Tsirelson's bound for a Bell operator with 5 + 4 observables

Hermitian operators Aᵢ on one system and Bⱼ on another all square to 1. Let E₀ be the least mean of H over all such operators and all states. Does the bound for numbers ±1 still hold?
  (a) H = A₁(B₁ + B₂ + B₃ + B₄) + A₂(B₁ − B₂ + B₃ − B₄) + A₃(B₁ − B₂ + B₃ − B₄) + A₄(B₂ + B₃ − B₄) + A₅(B₂ + B₃ − B₄)
  (b) H = A₁(B₁ + 2B₂ + 2B₃ + 2B₄) + A₂(2B₁ + B₂ + B₃ + B₄) + A₃(2B₁ − 2B₂ + B₃ − 2B₄) + A₄(2B₂ − 2B₃ + B₄) + A₅(2B₂ + B₃ − B₄)
  (c) H = A₁(2B₁ + B₂ + B₃ + B₄) + A₂(2B₁ − B₂ + 2B₃ − B₄) + A₃(B₁ − B₂ + B₃ − 2B₄) + A₄(2B₂ + B₃ + B₄) + A₅(B₂ + 2B₃ + 2B₄)

Bounds are rounded outwards (lower ones down, upper ones up). Percentages come from the rounded numbers as printed.

(a) Write H = Σ AᵢCᵢ. With numbers ±1, the best A's give −Σ|Cᵢ|, and B₁ = 1 loses nothing. The signs of the B's give Σ|Cᵢ| = 6 for ++++, 12 for +++−, 8 for ++−+, 2 for ++−−, 8 for +−++, 10 for +−+−, 6 for +−−+, 8 for +−−−. So classically H ≥ −12.

For operators, with braces for anticommutators,
  C₁² = 4 + {B₁, B₂} + {B₁, B₃} + {B₁, B₄} + {B₂, B₃} + {B₂, B₄} + {B₃, B₄}
  C₂² = 4 − {B₁, B₂} + {B₁, B₃} − {B₁, B₄} − {B₂, B₃} + {B₂, B₄} − {B₃, B₄}
  C₃² = 4 − {B₁, B₂} + {B₁, B₃} − {B₁, B₄} − {B₂, B₃} + {B₂, B₄} − {B₃, B₄}
  C₄² = 3 + {B₂, B₃} − {B₂, B₄} − {B₃, B₄}
  C₅² = 3 + {B₂, B₃} − {B₂, B₄} − {B₃, B₄}
Weights are chosen roughly in proportion to 1/√⟨Cᵢ²⟩ at a numerical minimum of ⟨H⟩. The anticommutators cancel or fit into squares: W = 6C₁² + 4C₂² + 4C₃² + 5C₄² + 5C₅² = 86 − 2{B₁, B₂} + 14{B₁, B₃} − 2{B₁, B₄} + 8{B₂, B₃} + 4{B₂, B₄} − 12{B₃, B₄} = 147 − [(1/3)(2B₁ + 3B₂ − 8B₃ − 4B₄)² + (1/51)(14B₁ + 4B₃ + 17B₄)² + (2/1275)(75B₁ − 83B₃)² + (41/75)B₃²] ≤ 147. As ⟨AᵢCᵢ⟩² ≤ ⟨Cᵢ²⟩, Cauchy–Schwarz gives ⟨H⟩² ≤ (1/6 + 1/4 + 1/4 + 1/5 + 1/5)·147 = 784/5, and E₀ ≥ −28√5/5 ≥ −12.5220.

In a singlet, spin components along unit vectors a and b have the mean product −a·b, so an Aᵢ along Cᵢ gives minus its length. With Pauli matrices Z and X, take B₁ = Z, B₂ = (5/13)Z + (12/13)X, B₃ = Z, B₄ = −(12/13)Z + (5/13)X. Then
  C₁ = (19/13)Z + (17/13)X, of length 5√26/13
  C₂ = (33/13)Z − (17/13)X, of length √1378/13
  C₃ = (33/13)Z − (17/13)X, of length √1378/13
  C₄ = (30/13)Z + (7/13)X, of length √949/13
  C₅ = (30/13)Z + (7/13)X, of length √949/13
and ⟨H⟩ ≤ −12.4115, which breaks the classical bound.

Hence −12.5220 ≤ E₀ ≤ −12.4115, a gap of 27% of the trial state's violation of the classical bound (12.4115 − 12 = 0.4115).

(b) The signs of the B's give Σ|Cᵢ| = 16 for ++++, 14 for +++−, 14 for ++−+, 8 for ++−−, 14 for +−++, 14 for +−+−, 8 for +−−+, 14 for +−−−. So classically H ≥ −16.

For operators,
  C₁² = 13 + 2{B₁, B₂} + 2{B₁, B₃} + 2{B₁, B₄} + 4{B₂, B₃} + 4{B₂, B₄} + 4{B₃, B₄}
  C₂² = 7 + 2{B₁, B₂} + 2{B₁, B₃} + 2{B₁, B₄} + {B₂, B₃} + {B₂, B₄} + {B₃, B₄}
  C₃² = 13 − 4{B₁, B₂} + 2{B₁, B₃} − 4{B₁, B₄} − 2{B₂, B₃} + 4{B₂, B₄} − 2{B₃, B₄}
  C₄² = 9 − 4{B₂, B₃} + 2{B₂, B₄} − 2{B₃, B₄}
  C₅² = 6 + 2{B₂, B₃} − 2{B₂, B₄} − {B₃, B₄}
Then W = 2C₁² + 2C₂² + 2C₃² + 3C₄² + 5C₅² = 123 + 12{B₁, B₃} + 4{B₂, B₃} + 14{B₂, B₄} − 5{B₃, B₄} = 178 − [12(B₁ − B₃)² + (1/2)(−4B₂ + 2B₃ + 5B₄)² + (1/3)(3B₂ − 4B₄)² + (1/6)B₄²] ≤ 178. So ⟨H⟩² ≤ (1/2 + 1/2 + 1/2 + 1/3 + 1/5)·178 = 5429/15, and E₀ ≥ −19.0246.

Take B₁ = Z, B₂ = (5/13)Z + (12/13)X, B₃ = Z, B₄ = X. Then
  C₁ = (49/13)Z + (50/13)X, of length √29
  C₂ = (44/13)Z + (25/13)X, of length √2561/13
  C₃ = (29/13)Z − (50/13)X, of length √3341/13
  C₄ = −(16/13)Z + (37/13)X, of length 5√65/13
  C₅ = (23/13)Z + (11/13)X, of length 5√26/13
and ⟨H⟩ ≤ −18.7862, which breaks the classical bound.

Hence −19.0246 ≤ E₀ ≤ −18.7862, a gap of 8.6% of the trial state's violation of the classical bound (18.7862 − 16 = 2.7862).

(c) The signs of the B's give Σ|Cᵢ| = 17 for ++++, 13 for +++−, 11 for ++−+, 5 for ++−−, 11 for +−++, 15 for +−+−, 5 for +−−+, 15 for +−−−. So classically H ≥ −17.

For operators,
  C₁² = 7 + 2{B₁, B₂} + 2{B₁, B₃} + 2{B₁, B₄} + {B₂, B₃} + {B₂, B₄} + {B₃, B₄}
  C₂² = 10 − 2{B₁, B₂} + 4{B₁, B₃} − 2{B₁, B₄} − 2{B₂, B₃} + {B₂, B₄} − 2{B₃, B₄}
  C₃² = 7 − {B₁, B₂} + {B₁, B₃} − 2{B₁, B₄} − {B₂, B₃} + 2{B₂, B₄} − 2{B₃, B₄}
  C₄² = 6 + 2{B₂, B₃} + 2{B₂, B₄} + {B₃, B₄}
  C₅² = 9 + 2{B₂, B₃} + 2{B₂, B₄} + 4{B₃, B₄}
Then W = 4C₁² + 4C₂² + 5C₃² + 5C₄² + 4C₅² = 169 − 5{B₁, B₂} + 29{B₁, B₃} − 10{B₁, B₄} + 9{B₂, B₃} + 36{B₂, B₄} + 7{B₃, B₄} = 309 − [(1/27)(27B₁ + 5B₂ − 29B₃ + 10B₄)² + (1/621)(−98B₂ + 23B₃ + 101B₄)² + (6/115)(−21B₂ + 20B₄)² + (3/5)B₂²] ≤ 309. So ⟨H⟩² ≤ (1/4 + 1/4 + 1/5 + 1/5 + 1/4)·309 = 7107/20, and E₀ ≥ −18.8508.

Take B₁ = Z, B₂ = X, B₃ = (4/5)Z + (3/5)X, B₄ = X. Then
  C₁ = (14/5)Z + (13/5)X, of length √365/5
  C₂ = (18/5)Z − (4/5)X, of length 2√85/5
  C₃ = (9/5)Z − (12/5)X, of length 3
  C₄ = (4/5)Z + (18/5)X, of length 2√85/5
  C₅ = (8/5)Z + (21/5)X, of length √505/5
and ⟨H⟩ ≤ −18.6910, which breaks the classical bound.

Hence −18.8508 ≤ E₀ ≤ −18.6910, a gap of 9.5% of the trial state's violation of the classical bound (18.691 − 17 = 1.691).